The second electron miniband of an InGaAs-based superlattice with four layers in 17.2 nm

At zero in-plane momentum, an electron's envelope u(z) has H = −(d/dz) p (d/dz) + V, with p = (38.1/m) meV nm² for a relative mass m. These model layers repeat without end:

layer | material | d (nm) | V (meV) | m
1 | In0.52Al0.48As | 2 | 520 | 0.075
2 | In0.53Ga0.47As | 6 | 0 | 0.043
3 | In0.52Al0.48As | 1.2 | 520 | 0.075
4 | In0.53Ga0.47As | 8 | 0 | 0.043

Enclose miniband 2 for all Bloch vectors, in meV.

All bounds are rounded outwards (lower ones down, upper ones up). Widths, gaps and percentages come from the printed bounds.

A free (Neumann) cut lets u jump, so it can only lower the levels. A hard (Dirichlet) one forces u = 0, and can only raise them. Neither leaves any dependence on the Bloch vector. Cutting all four interfaces leaves boxes with levels V + p(jπ/d)², from j = 0 if free and j = 1 if hard. Here p ≈ 508.0, 886.0, 508.0, 886.0 and pπ²/d² ≈ 1253, 242.9, 3482, 136.6. Rounded outwards, the free levels start 0, 0, 136 and the hard ones 137, 243, 547.

Cutting through the middles of layers 1 and 3 leaves two wells.

between layers | lowest free levels ≥ | lowest hard levels ≤
1 and 3 | 72.1, 327.9 | 129.9, 534.4
3 and 1 | 50.8, 222.9 | 83.7, 340.2

Sorted, these put miniband 2 in [72.1, 129.9] and miniband 3 above 222.9, which proves a gap between them.

Each level is certified by a count. A layer's solution with end values u and w gives ⟨H − E⟩ = a(u² + w²) − 2buw, where q = √(|E − V|/p), a = pq cot qd and b = pq/sin qd (hyperbolic if E < V). Adding these forms gives an exact Schur complement, a cyclic matrix in which neighbouring interfaces couple by −b (the last by +b if u is antiperiodic). So the levels below E number Σ ⌊qd/π⌋, over layers with E > V, plus that matrix's negative pivots (Wittrick–Williams).

By Floquet theory the bottom of miniband 2 is the second antiperiodic level. At E = 95.7, with p and q unrounded in the later columns:

layer | E − V | q | qd | a | b
1 | −424.3 | 0.9139 | 1.828 | 488.90 | 153.23
2 | 95.7 | 0.3286 | 1.972 | −123.49 | 316.30
3 | −424.3 | 0.9139 | 1.097 | 580.84 | 349.04
4 | 95.7 | 0.3286 | 2.629 | −517.63 | 593.92

From the interface before layer 1, the diagonal is −28.73, 365.41, 457.35, 63.21 and the corner entry 593.92. These rounded entries have pivots −28.7, 1183, 373, 17.9, of the same signs as the exact ones, so the count is 0 + 1 = 1 and the bottom is above 95.7.

The top of miniband 2 is the second periodic level. At E = 110.2:

layer | E − V | q | qd | a | b
1 | −409.8 | 0.8982 | 1.796 | 482.09 | 155.68
2 | 110.2 | 0.3527 | 2.116 | −189.52 | 365.46
3 | −409.8 | 0.8982 | 1.078 | 575.82 | 351.27
4 | 110.2 | 0.3527 | 2.821 | −942.08 | 992.55

From the interface before layer 1, the diagonal is −459.99, 292.57, 386.30, −366.26 and the corner entry −992.55. These rounded entries have pivots −460, 345, −0.54, 1483, of the same signs as the exact ones, so the count is 0 + 2 = 2 and the top is below 110.2.

Bisecting on the same count gives the levels for each choice of cut:

cut at | bottom ≥ | top ≤ | excess over the last row's width | time
every interface | 0 | 243 | 1589% | –
every barrier | 72.1 | 129.9 | 302% | 0.3 s
middle of layer 1 only | 92.8 | 112.6 | 38% | 93 ms on average
middle of layer 2 only | 95 | 251 | 984% | –
middle of layer 3 only | 80.1 | 119.1 | 171% | –
middle of layer 4 only | 66 | 253 | 1200% | –
no cut | 95.79 | 110.18 | – | 60 ms

The free cut in layer 3 loses about 16 at the bottom. Adding γu² just after it and subtracting γu² just before it changes nothing in the uncut crystal, but makes the bound 91.96 at γ = −240, 95.79 at γ = −490 and 87.12 at γ = −980 meV nm. These γ are chosen from the uncut crystal's edge state, as about half, once and twice its p(du/dz)/u ≈ −488 there.

With no cut, the bottom is also at most 95.80 and the top at least 110.17, so the width lies in [14.37, 14.39]. Miniband 1 ends in [63.92, 63.93], so the gap below lies in [31.86, 31.88]. Miniband 3 starts in [252.02, 252.03], so the gap above lies in [141.84, 141.86].